Searching for the best lower bound from a fixed number of operators: 4 electrons in 4 orbitals of 1,3,5-triazine

1,3,5-triazine (C₃H₃N₃, SMILES c1ncncn1, with its heavy atoms numbered from the left). Bond lengths in Å: C1–N2, N2–C3, C3–N4, N4–C5, C5–N6 1.32. We keep 4 electrons in 4 delocalized RHF/6-31G orbitals, named by their main parts, and freeze the other 38. Filled in the mean field: 1 = π(C1–N2–C3) + π(C3–N4–C5), 2 = π(C1–N2–C3) − π(C3–N4–C5). Empty: 3 = π*(N2–C3–N4) − π*(N4–C5–N6), 4 = π*(N2–C3–N4) + π*(N4–C5–N6).

Let a_p and b_p remove an up and a down electron from orbital p, and E_pq = a_p†a_q + b_p†b_q. Then H = Σ h_pq E_pq + ½ Σ (pq|rs) (E_pq E_rs − δ_qr E_ps) is defined by these rounded integrals, with h_pq = h_qp and (pq|rs) = (qp|rs) = (rs|pq). Any others are set to zero. That can drop small repulsion integrals, apart from their mean field, which we add to h. With that and the rounding, this H is only a model of the active space. Energies are in millihartree.
h11 = −1551, h22 = −1386, h33 = −1048, h44 = −1008, h13 = 34, h14 = −25, h23 = −56, h24 = 56, h34 = −114
(11|11) = 399, (11|22) = 339, (11|33) = 335, (11|44) = 373, (22|22) = 354, (22|33) = 316, (22|44) = 347, (33|33) = 373, (33|44) = 348, (44|44) = 449
(12|12) = 101, (13|13) = 61, (14|14) = 68, (23|23) = 60, (24|24) = 70, (34|34) = 99
(11|13) = −29, (11|14) = 3, (11|23) = 35, (11|24) = −35, (11|34) = 69, (22|13) = 25, (22|14) = 38, (22|23) = 15, (22|24) = −15, (22|34) = 3, (33|12) = 8, (33|13) = −3, (33|14) = −24, (33|23) = −3, (33|24) = 23, (44|12) = −80, (44|13) = −30, (44|14) = 31, (44|23) = −30, (44|24) = −59
(12|13) = 29, (12|14) = −29, (12|23) = 56, (12|24) = 54, (12|34) = 36, (13|14) = 31, (13|23) = 9, (13|24) = 27, (13|34) = −39, (14|23) = 4, (14|24) = −40, (14|34) = −21, (23|34) = 56, (24|34) = −21

E₀ is the lowest energy of this finite-basis H for N↑ = 2 up and N↓ = 2 down electrons. Write u_p = a_p†a_p and d_p = b_p†b_p for the occupations. ⟨H⟩ is linear in the moments, the expectation values of normal-ordered products, which make up the reduced density matrices (RDMs). As H is real, we can take the state to be real, so that a product and its adjoint have the same moment. We also average every state over exchanging up and down, so that ⟨d1⟩ = ⟨u1⟩ and so on. Minimizing ⟨H⟩ over all values of the moments that meet a chosen set of necessary conditions is a semidefinite program, and gives a lower bound (the variational 2-RDM method, or bootstrap).

The N-representability conditions that we impose are:
- Sum rules: ⟨(N↑ − 2)X⟩ = ⟨(N↓ − 2)X⟩ = 0, where X is 1, a_p†a_q or b_p†b_q.
- The square O†O has ⟨O†O⟩ ≥ 0 for every real combination O of the operators in a chosen basis, so that their moment matrix ⟨A†B⟩ is positive semidefinite. It has a block for each way of changing N↑ and N↓, up to exchanging them: a†a (with b†b and 1), a†b, aa, ba, a†a†, a†b†, a and a†. Complete blocks give the P (pair), Q (hole pair) and G (particle–hole) conditions.

For a cubic operator O, the three-body terms cancel in the anticommutator {O†, O} = O†O + OO†, which we take as its square. So ⟨{O†, O}⟩ ≥ 0 is one more condition on the same moments (Erdahl). Cubic operators in the basis get blocks of their own, with entries ⟨{A†, B}⟩. The blocks are a†aa (with b†ba) and b†aa, which if complete give the T2 condition, and aaa and baa, which give T1.

This H is small enough to diagonalize, so we do that first. To make a trial state, we take the main kets of the exact lowest state, and optimize and round their amplitudes. This trial state, which we don't normalize, gives an upper bound. In its kets, pq creates the singlet pair a_p†b_q† + a_q†b_p†, and pp creates a_p†b_p†.
ψ = 1000|11 22⟩ − 69|11 33⟩ − 65|11 44⟩ − 62|22 44⟩ − 60|22 33⟩ − 45|12 44⟩ − 39|22 34⟩ − 27|13 24⟩ − 25|11 23⟩ + 23|12 33⟩ + 13|33 44⟩ + 12|11 34⟩ − 8|14 22⟩ + 8|23 44⟩ − 7|13 22⟩ + 6|12 34⟩ + 5|11 24⟩
Its energy is U ≈ −3992.983, and its correlation energy, counted from its first ket, is 26. The orbitals hold 1.97, 1.97, 0.03 and 0.03 electrons. By the gap we mean U minus the lower bound, and by a gain or loss a rise or fall of the lower bound. We also use E₀ to judge our progress and decide when to stop.

We start with every linear and quadratic operator in the basis. The bound is then −3994.943.

We may add 12 operators, and want the smallest gap. We first choose them greedily. At each step we look for single operators or small groups that would rule out the current minimizer, and shortlist them, mainly by cheap estimates that use ψ. We try each candidate by solving again, and keep the one that raises the bound most per operator. Those that we show or work through are picked afterwards: the winner, and a sample that favours large gains and violations. Choices are made before rounding, and ties or very near ties are broken arbitrarily. Gains, losses and computed bounds follow from the rounded gaps, so a very small gain or loss shows as zero. Moments, matrix entries, weights and other diagnostics are each rounded from unrounded values, so they can disagree in the last digits, or show as zero when small. Numbers are computed in floating point unless they are called proved. Proved bounds are rounded outwards, and the windows between them come from the printed numbers, as do percentages. By the minimizer we mean the optimal moments, taken near their analytic centre if they aren't unique.

The dual solution is a certificate: it writes ⟨H⟩ as the bound plus nonnegative terms, such as weighted squares. A term's slack is its value in ψ, so the slacks add up to the gap and show where the bound, or ψ, falls short. In a tight certificate, an operator's square can therefore have a large weight only if the operator nearly annihilates ψ. A certificate's split into squares isn't unique, so squares that we quote in different places can come from different splits. If a square averages to −v at the minimizer, forcing it up to zero should raise the bound by about kv²/2, where k is its stiffness. A new operator often gains more than that, since it allows other squares too. One extra solve gives the stiffness of every square: 1/k = gᵀ(∇²Φ)⁻¹g, where g is the gradient of that average with respect to the independent moments, and Φ = −μ Σ log det is the interior-point solver's barrier, summed over the blocks and scalar inequalities, at the central path's point with μ = gap/200.

Step 1. The gap is 1.960. We try 24 candidates, and show 9.
Slack in each block or other part of the certificate, leaving out any that rounds to zero: a†a 0.65, a†b 0.28, aa 0.07, ba 0.44, a†a† 0.07, a†b† 0.45.
The off-diagonal moments that lower the minimizer's energy most, relative to ψ, are ⟨a1†b1†b3a3⟩ = −0.069 (−0.059 in ψ; coefficient 122 in ⟨H⟩, counting every term with this moment), ⟨a2†b2†b4a4⟩ = −0.071 (−0.064 in ψ; coefficient 140 in ⟨H⟩), ⟨a1†b2†b4a4⟩ = 0.049 (0.044 in ψ; coefficient −160 in ⟨H⟩) and ⟨d2a1†a4⟩ = −0.012 (−0.008 in ψ; coefficient 152 in ⟨H⟩).
add | lowest eigenvector of the enlarged matrix | eigenvalue −v | eigenvector's square in ψ | k | kv²/2 | gain
b1†a4a1, b1†a4a3, b2†a2a1, b3†a3a1 | 0.8 b3†a3a1 − 0.4 b2†a2a1 + 0.4 b1†a4a1 + 0.03 b1†a4a3 | −0.0024 | 0.00082 | 110000 | 0.32 | 0.259
b1†a4a1, b2†a2a1, b2†a4a1, b2†a4a2, b3†a3a1 | 0.5 b2†a2a1 − 0.5 b1†a4a1 + 0.4 b2†a4a2 − 0.4 b3†a3a1 + … | −0.0026 | 0.00055 | 180000 | 0.61 | 0.469
b1†a4a1, b2†a2a1, b3†a3a1 | 0.7 b3†a3a1 − 0.6 b2†a2a1 + 0.4 b1†a4a1 | −0.0014 | 0.0015 | 140000 | 0.14 | 0.119
b1†a3a2, b1†a4a3, b2†a2a1, b3†a3a1, b4†a4a1 | 0.7 b3†a3a1 − 0.5 b2†a2a1 − 0.4 b4†a4a1 − 0.3 b1†a3a2 + … | −0.0030 | 0.00061 | 130000 | 0.59 | 0.407
b2†a4a2, b3†a4a3, b4†a2a1, b4†a4a1 | 0.8 b2†a4a2 − 0.4 b3†a4a3 − 0.4 b4†a4a1 − 0.04 b4†a2a1 | −0.0024 | 0.00090 | 130000 | 0.37 | 0.279
b2†a4a2, b3†a4a3, b4†a4a1 | 0.6 b2†a4a2 − 0.6 b3†a4a3 − 0.6 b4†a4a1 | −0.0012 | 0.0016 | 160000 | 0.12 | 0.104
b1a2a1, b1a3a2, b3a4a2, b2a4a3 | 0.8 b3a4a2 + 0.4 b2a4a3 − 0.4 b1a3a2 − 0.03 b1a2a1 | −0.0024 | 0.00082 | 110000 | 0.32 | 0.259
b2a3a1, b1a3a2, b2a3a2, b3a4a2, b2a4a3 | 0.5 b2a4a3 − 0.5 b1a3a2 − 0.4 b2a3a1 + 0.4 b3a4a2 + … | −0.0026 | 0.00055 | 180000 | 0.61 | 0.469
b2a3a1, b2a3a2, b2a4a3 | 0.8 b2a3a1 − 0.4 b2a4a3 + 0.4 b2a3a2 | −0.0015 | 0.00046 | 120000 | 0.14 | 0.139
We keep b1†a4a1, b2†a2a1, b2†a4a1, b2†a4a2 and b3†a3a1. Since b2†a4a1 puts an electron into the nearly full orbital 2, and its adjoint puts an electron into the nearly full orbital 1, both nearly annihilate ψ, and its square averages to only 0.0093 there. The new certificate has b2†a4a1 in the square of b2†a4a1 − 0.99 b2†a4a2 + 0.96 b1†a4a1 − 0.91 b2†a2a1 + …, with weight 70, and its cross terms with b2†a4a1 supply −135 of the coefficient −320 of ⟨d4a1†a2⟩ in ⟨H⟩.

Step 2. The gap is 1.491. We try 26 candidates, and show 12.
Terms with most slack, taking at most one from each block: the square of b4a1 + b1a4 − 0.78 b3a3 − 0.57 b4a3 + … with weight 57 has 0.27; the square of a1†a4 + b1†b4 − 0.94 a2†a3 − 0.96 + … with weight 50 has 0.22; the square of a2†b2† + 0.92 a1†b3† + 0.92 a3†b1† + 0.87 a1†b4† + … with weight 72 has 0.17.
(a) The minimizer has ⟨d1a3†a4⟩ = −0.0039 (−0.0029 in ψ; coefficient 276 in ⟨H⟩) and ⟨u1u3⟩ = 0.0048 (0.0059 in ψ). For A = b1†a3a1, B = b1†a4a1 and C = b1†a4a2,
⟨{A†, A}⟩ = ⟨u1⟩ + ⟨u1u3⟩ − ⟨u1d1⟩ − ⟨u1d3⟩ = 0.0013
⟨{A†, B}⟩ = ⟨u1a3†a4⟩ − ⟨d1a3†a4⟩ = 0.0028, ⟨{B†, B}⟩ = ⟨u1⟩ + ⟨u1u4⟩ − ⟨u1d1⟩ − ⟨u1d4⟩ = 0.0052
⟨{A†, C}⟩ = ⟨a1†a3†a4a2⟩ = −0.0030, ⟨{B†, C}⟩ = −⟨d1a1†a2⟩ + ⟨u4a1†a2⟩ = 0.0028, ⟨{C†, C}⟩ = ⟨u1⟩ − ⟨u1d2⟩ − ⟨u1d4⟩ + ⟨u2u4⟩ = 0.009
So O = A − 0.6B + 0.4C has ⟨{O†, O}⟩ = −0.0025, against 0.00069 in ψ.
Adding b1†a3a1 and b1†a4a2 would give the enlarged matrix the lowest eigenvalue −0.0019, whose eigenvector's square has stiffness 110000, which suggests a gain of 0.20. They gain 0.166, and separately they gain 0.046 and 0.005.
(b) The minimizer has ⟨d1a3†a4⟩ = −0.0039 (−0.0029 in ψ; coefficient 276 in ⟨H⟩) and ⟨u1u3⟩ = 0.0048 (0.0059 in ψ). For A = b1†a3a1, B = b1†a4a1, C = b1†a4a2 and D = b4†a2a1,
⟨{A†, A}⟩ = ⟨u1⟩ + ⟨u1u3⟩ − ⟨u1d1⟩ − ⟨u1d3⟩ = 0.0013
⟨{A†, B}⟩ = ⟨u1a3†a4⟩ − ⟨d1a3†a4⟩ = 0.0028, ⟨{B†, B}⟩ = ⟨u1⟩ + ⟨u1u4⟩ − ⟨u1d1⟩ − ⟨u1d4⟩ = 0.0052
⟨{A†, C}⟩ = ⟨a1†a3†a4a2⟩ = −0.0030, ⟨{B†, C}⟩ = −⟨d1a1†a2⟩ + ⟨u4a1†a2⟩ = 0.0028, ⟨{C†, C}⟩ = ⟨u1⟩ − ⟨u1d2⟩ − ⟨u1d4⟩ + ⟨u2u4⟩ = 0.009
⟨{A†, D}⟩ = −⟨a1†b2†b3a4⟩ = 0.009, ⟨{B†, D}⟩ = −⟨a1†b2†b4a4⟩ = −0.051, ⟨{C†, D}⟩ = ⟨a1†b1†b4a4⟩ = −0.06, ⟨{D†, D}⟩ = ⟨u4⟩ + ⟨u1u2⟩ − ⟨u1d4⟩ − ⟨u2d4⟩ = 0.98
So O = A − 0.7B + 0.3C − 0.03D has ⟨{O†, O}⟩ = −0.0030, against 0.00062 in ψ.
Adding b1†a3a1, b1†a4a2 and b4†a2a1 would give eigenvalue −0.0023 and stiffness 110000, so we expect 0.29. They gain 0.377, and separately they gain 0.046, 0.005 and 0.112.
Gains from other candidates: b1†a3a1 → 0.046; b1†a4a3 → 0.048; b2†a3a1 → 0.019; b3†a3a2 → 0.014; b3†a4a2 → 0.008; b4†a2a1 → 0.112; b4†a3a1 → 0.043; b4†a3a2 → 0.056; b4†a4a2 → 0.041; b1a4a1 and b1a4a2 → 0.046.
We keep b1†a3a1, b1†a4a2 and b4†a2a1. To see why b1†a4a1 and b4†a2a1 go together, note that b1†a4a1|12 44⟩ = b4†a2a1|11 22⟩. These kets have amplitudes −45 and 1000 in ψ, so they cancel in b1†a4a1 + 0.045 b4†a2a1. Its square averages to 0.0026 in ψ, against 0.0046 for b1†a4a1 alone. The new certificate has b4†a2a1 in the square of b1†a4a1 − 0.86 b1†a3a1 − 0.72 b2†a4a2 + 0.06 b4†a2a1 + …, with weight 115, and its cross terms with b4†a2a1 supply 11 of the coefficient 16 of ⟨a1†b2†b3a4⟩ in ⟨H⟩.

In tables, O combines the new operators, and perhaps some already in the basis, so that its square has a negative average at the minimizer.

Steps 3 to 6, showing only what we keep:
step | gap | add | O | ⟨{O†, O}⟩ | in ψ | gain
3 | 1.114 | b1†a3a2 | b1†a4a1 + 0.9 b1†a3a2 − 0.5 b1†a4a2 + 0.06 b4†a2a1 | −0.0021 | 0.00052 | 0.284
4 | 0.830 | b4†a4a3 | b4†a4a3 + 0.4 b1†a3a1 + 0.4 b2†a4a1 | −0.0010 | 0.00021 | 0.168
5 | 0.662 | b3†a2a1 | b1†a4a1 − 0.7 b1†a3a1 − 0.4 b1†a4a2 − 0.04 b3†a2a1 + 0.03 b4†a2a1 | −0.00069 | 0.00014 | 0.115
6 | 0.547 | b2†a3a1 | b2†a3a1 + 0.7 b2†a4a1 − 0.6 b1†a3a1 − 0.05 b3†a2a1 − 0.03 b4†a2a1 | −0.00087 | 0.000094 | 0.102

With 12 operators added, the bound is −3993.428 and the gap is 0.445.

Later choices can make earlier ones redundant, so we next try swaps. We take out each of the added operators in turn, try up to 20 likely others in its place, and list the best of them. For up to seven rounds we make the best swap, unless it gains very little. After the first round, a table may show only the best swap and a random sample of the others.

Swap 1. The gap is 0.445.
Slack by part: a†a 0.122, a†b 0.045, aa 0.009, ba 0.081, a†a† 0.008, a†b† 0.113, b†aa 0.067.
take out | gap without it | put in | gap then
b1†a3a1 | 0.783 | b2†a4a3 | 0.569
b1†a4a1 | 0.896 | b2†a3a2 | 0.580
b1†a3a2 | 0.524 | b2†a3a2 | 0.334
b1†a4a2 | 0.545 | b2†a3a2 | 0.395
b2†a2a1 | 0.624 | b2†a3a2 | 0.488
b2†a3a1 | 0.547 | b4†a4a1 | 0.472
b2†a4a1 | 0.525 | b4†a3a2 | 0.384
b2†a4a2 | 0.601 | b2†a3a2 | 0.423
b3†a2a1 | 0.634 | b2†a3a2 | 0.515
b3†a3a1 | 0.595 | b4†a3a2 | 0.409
b4†a2a1 | 0.649 | b2†a3a2 | 0.404
b4†a4a3 | 0.631 | b4†a3a2 | 0.401
Without b1†a3a2, the minimizer has ⟨u3d4⟩ = 0.0042 (0.0029 in ψ) and ⟨a2†b4†b2a4⟩ = 0.0021 (0.0018 in ψ; coefficient 140 in ⟨H⟩). For A = b2†a3a2, B = b1†a3a1, C = b4†a4a3 and D = b1†a4a2,
⟨{A†, A}⟩ = ⟨u2⟩ + ⟨u2u3⟩ − ⟨u2d2⟩ − ⟨u2d3⟩ = 0.00472
⟨{A†, B}⟩ = −⟨a1†b2†b1a2⟩ = −0.00293, ⟨{B†, B}⟩ = ⟨u1⟩ + ⟨u1u3⟩ − ⟨u1d1⟩ − ⟨u1d3⟩ = 0.00288
⟨{A†, C}⟩ = ⟨a2†b4†b2a4⟩ = 0.00214, ⟨{B†, C}⟩ = ⟨a1†b4†b1a4⟩ = −0.00021, ⟨{C†, C}⟩ = ⟨u4⟩ + ⟨u3u4⟩ − ⟨u3d4⟩ − ⟨u4d4⟩ = 0.00161
⟨{A†, D}⟩ = −⟨a1†b3†b4a2⟩ = 0.0060, ⟨{B†, D}⟩ = ⟨a1†a3†a4a2⟩ = −0.0022, ⟨{C†, D}⟩ = −⟨a1†b3†b2a4⟩ = 0.0028, ⟨{D†, D}⟩ = ⟨u1⟩ − ⟨u1d2⟩ − ⟨u1d4⟩ + ⟨u2u4⟩ = 0.010
So O = A + 0.7B − 0.7C − 0.2D has ⟨{O†, O}⟩ = −0.00057, against 0.00017 in ψ.
We swap b1†a3a2 for b2†a3a2.

Swap 2. The gap is 0.334.
take out | gap without it | put in | gap then
b1†a4a1 | 0.845 | b3†a4a3 | 0.511
b1†a4a2 | 0.472 | b4†a3a2 | 0.313
b2†a2a1 | 0.555 | b4†a3a2 | 0.416
b2†a3a1 | 0.686 | b1†a3a2 | 0.486
b4†a2a1 | 0.417 | b4†a3a2 | 0.316
b4†a4a3 | 0.628 | b4†a3a2 | 0.428
Without b1†a4a2, the minimizer has ⟨d2a2†a3⟩ = −0.029 (−0.025 in ψ; coefficient 60 in ⟨H⟩) and ⟨d1a2†a3⟩ = −0.027 (−0.023 in ψ; coefficient 140 in ⟨H⟩). For A = b2†a2a1, B = b3†a3a1, C = b4†a3a2 and D = b3†a2a1,
⟨{A†, A}⟩ = ⟨u2⟩ + ⟨u1u2⟩ − ⟨u1d2⟩ − ⟨u2d2⟩ = 0.00198
⟨{A†, B}⟩ = −⟨a2†b3†b2a3⟩ = −0.00035, ⟨{B†, B}⟩ = ⟨u3⟩ + ⟨u1u3⟩ − ⟨u1d3⟩ − ⟨u3d3⟩ = 0.0021
⟨{A†, C}⟩ = ⟨a1†b4†b2a3⟩ = 0.00324, ⟨{B†, C}⟩ = −⟨a1†b4†b3a2⟩ = −0.00118, ⟨{C†, C}⟩ = ⟨u4⟩ + ⟨u2u3⟩ − ⟨u2d4⟩ − ⟨u3d4⟩ = 0.0102
⟨{A†, D}⟩ = ⟨a2†a3⟩ − ⟨d1a2†a3⟩ − ⟨d2a2†a3⟩ = 0.0290, ⟨{B†, D}⟩ = ⟨u1a2†a3⟩ − ⟨d3a2†a3⟩ = −0.0283, ⟨{C†, D}⟩ = ⟨a1†b4†b3a3⟩ = 0.0007, ⟨{D†, D}⟩ = ⟨u3⟩ + ⟨u1u2⟩ − ⟨u1d3⟩ − ⟨u2d3⟩ = 0.97
So O = A − 0.6B − 0.4C − 0.05D has ⟨{O†, O}⟩ = −0.00052, against 0.00034 in ψ.
We swap b1†a4a2 for b4†a3a2.

Swap 3. The gap is 0.313.
Terms with most slack: the square of b3a3 + 0.71 b4a3 + 0.71 b3a4 − 0.42 b4a1 + … with weight 58 has 0.06; the square of a2†a4 + b2†b4 + 0.45 a1†a3 + 0.45 b1†b3 + … with weight 85 has 0.05.
take out | gap without it | put in | gap then
b1†a3a1 | 0.649 | b3†a4a2 | 0.533
b1†a4a1 | 0.908 | b1†a4a2 | 0.605
b2†a2a1 | 0.519 | b1†a4a2 | 0.416
b2†a3a1 | 0.867 | b1†a4a2 | 0.662
b2†a4a1 | 0.849 | b1†a3a2 | 0.595
b2†a3a2 | 0.561 | b1†a4a2 | 0.399
b2†a4a2 | 0.857 | b1†a4a2 | 0.441
b3†a2a1 | 0.778 | b1†a4a2 | 0.620
b3†a3a1 | 0.502 | b4†a4a1 | 0.372
b4†a2a1 | 0.683 | b1†a4a2 | 0.316
b4†a3a2 | 0.472 | b1†a4a2 | 0.334
b4†a4a3 | 0.494 | b1†a3a2 | 0.368
These swaps would gain very little, if anything, so we stop.

A greedy search favours the blocks that it has already opened. So for each block that lacks more than 4 operators at the start, we also try filling it first, and using the others only once it stops gaining. In both stages we undo any last steps that gain little per operator. These are the operators picked, with the gap after each:
Block a†aa first: a1†a3a2, a1†a4a2, b1†b3a2, b2†b3a2 and b4†b3a4 → 1.942; b2†b1a4 → 1.773; b4†b2a2 → 1.649; b4†b1a3 → 1.562; b1†b2a4 → 1.493; b4†b1a2 → 1.428; u4a3 and d4a3 → 1.322.
Block b†aa first: we end with the same operators as the greedy search.
Block baa first: b2a3a1, b1a3a2, b2a3a2, b3a4a2 and b2a4a3 → 1.491; b1a3a1, b1a4a2 and b4a4a3 → 1.114; b1a4a1 → 0.830; b4a2a1 → 0.662; b3a4a3 → 0.547; b2a4a2 → 0.445.
We also try a beam search, with a tighter shortlist. It extends each basis by only its most promising candidates, and keeps the best four such bases of each size, counting those with equal gaps as one. It picks these, with the gap after each: b1†a3a1 and b1†a3a2 → 1.902; b3†a2a1 → 1.847; b1†a4a2, b2†a3a1 and b3†a4a3 → 1.250; b1†a4a1, b2†a2a1, b2†a4a2 and b4†a2a1 → 0.479; b2†a3a2 → 0.413; b4†a4a2 → 0.343.

We can also work downwards, by completing blocks and then repeatedly dropping the new operators that the certificate needs least, until few enough are left:
blocks completed | new operators | gap with them all | left after pruning | gap
a†aa | 88 | 0.026 | u2a3, u2a4, u3a4, u4a3, d1a3, b2†b4a2, b2†b1a4, d2a4, b4†b1a1, b4†b3a3, d4a3, d4a4 | 1.532
b†aa | 24 | 0.063 | b1†a3a1, b1†a4a3, b2†a3a1, b2†a4a1, b2†a4a2, b3†a2a1, b3†a4a1, b3†a4a2, b4†a2a1, b4†a4a1, b4†a3a2, b4†a4a3 | 0.562
baa | 24 | 0.063 | b1a2a1, b4a2a1, b2a3a1, b3a3a1, b4a4a1, b2a3a2, b3a3a2, b4a3a2, b1a4a2, b2a4a2, b3a4a3, b4a4a3 | 0.562
all | 140 | 0.026 | u1a4, a2†a4a1, u2a3, u2a4, u3a4, d1a3, d1a4, b2†b1a4, d2a4, b4†b1a1, b4†b3a3, d4a4 | 1.606

The best choice that we kept is b1†a3a1, b1†a4a1, b2†a2a1, b2†a3a1, b2†a4a1, b2†a3a2, b2†a4a2, b3†a2a1, b3†a3a1, b4†a2a1, b4†a3a2 and b4†a4a3, with a gap of 0.313 against the greedy 0.445. It has 10 operators in common with the greedy choice.

Completing every cubic block would leave a gap of 0.026.

The sum-of-squares certificate for the conditions that we chose, rounded to rational numbers and verified in exact arithmetic, proves E₀ ≥ −3993.297. These are some of its main squares:
weight | operator | slack
297 | a1†b1† + 0.36 a2†b2† + 0.15 a1†b2† + 0.15 a2†b1† + … | 0.015
282 | b2†a3a1 + 0.66 b2†a4a1 + 0.37 b2†a4a2 − 0.35 b1†a3a1 + … | 0.014
271 | b1†a4a1 − 0.6 b2†a4a2 + 0.49 b2†a4a1 − 0.38 b4†a4a3 + … | 0.019
190 | b1†a3a1 + 0.63 b2†a3a2 + 0.48 b2†a4a1 − 0.46 b2†a4a2 + … | 0.004
183 | b4†a4a3 + 0.39 b2†a4a1 − 0.29 b2†a3a2 − 0.24 b2†a4a2 + … | 0.005
126 | b2†a2a1 − 0.58 b3†a3a1 − 0.44 b4†a3a2 − 0.34 b2†a4a2 + … | 0.014
Since b4†a3a2 takes an electron from the nearly empty orbital 3, and its adjoint puts an electron into the nearly full orbital 2, both nearly annihilate ψ, and its square averages to only 0.010 there.

With the trial state, we have proved −3993.297 ≤ E₀ ≤ −3992.982, a window of 0.315, or 1.2% of ψ's correlation energy. Our earlier diagonalization gave E₀ ≈ −3993.009, so the lower bound is off by 0.288 and the upper by 0.027.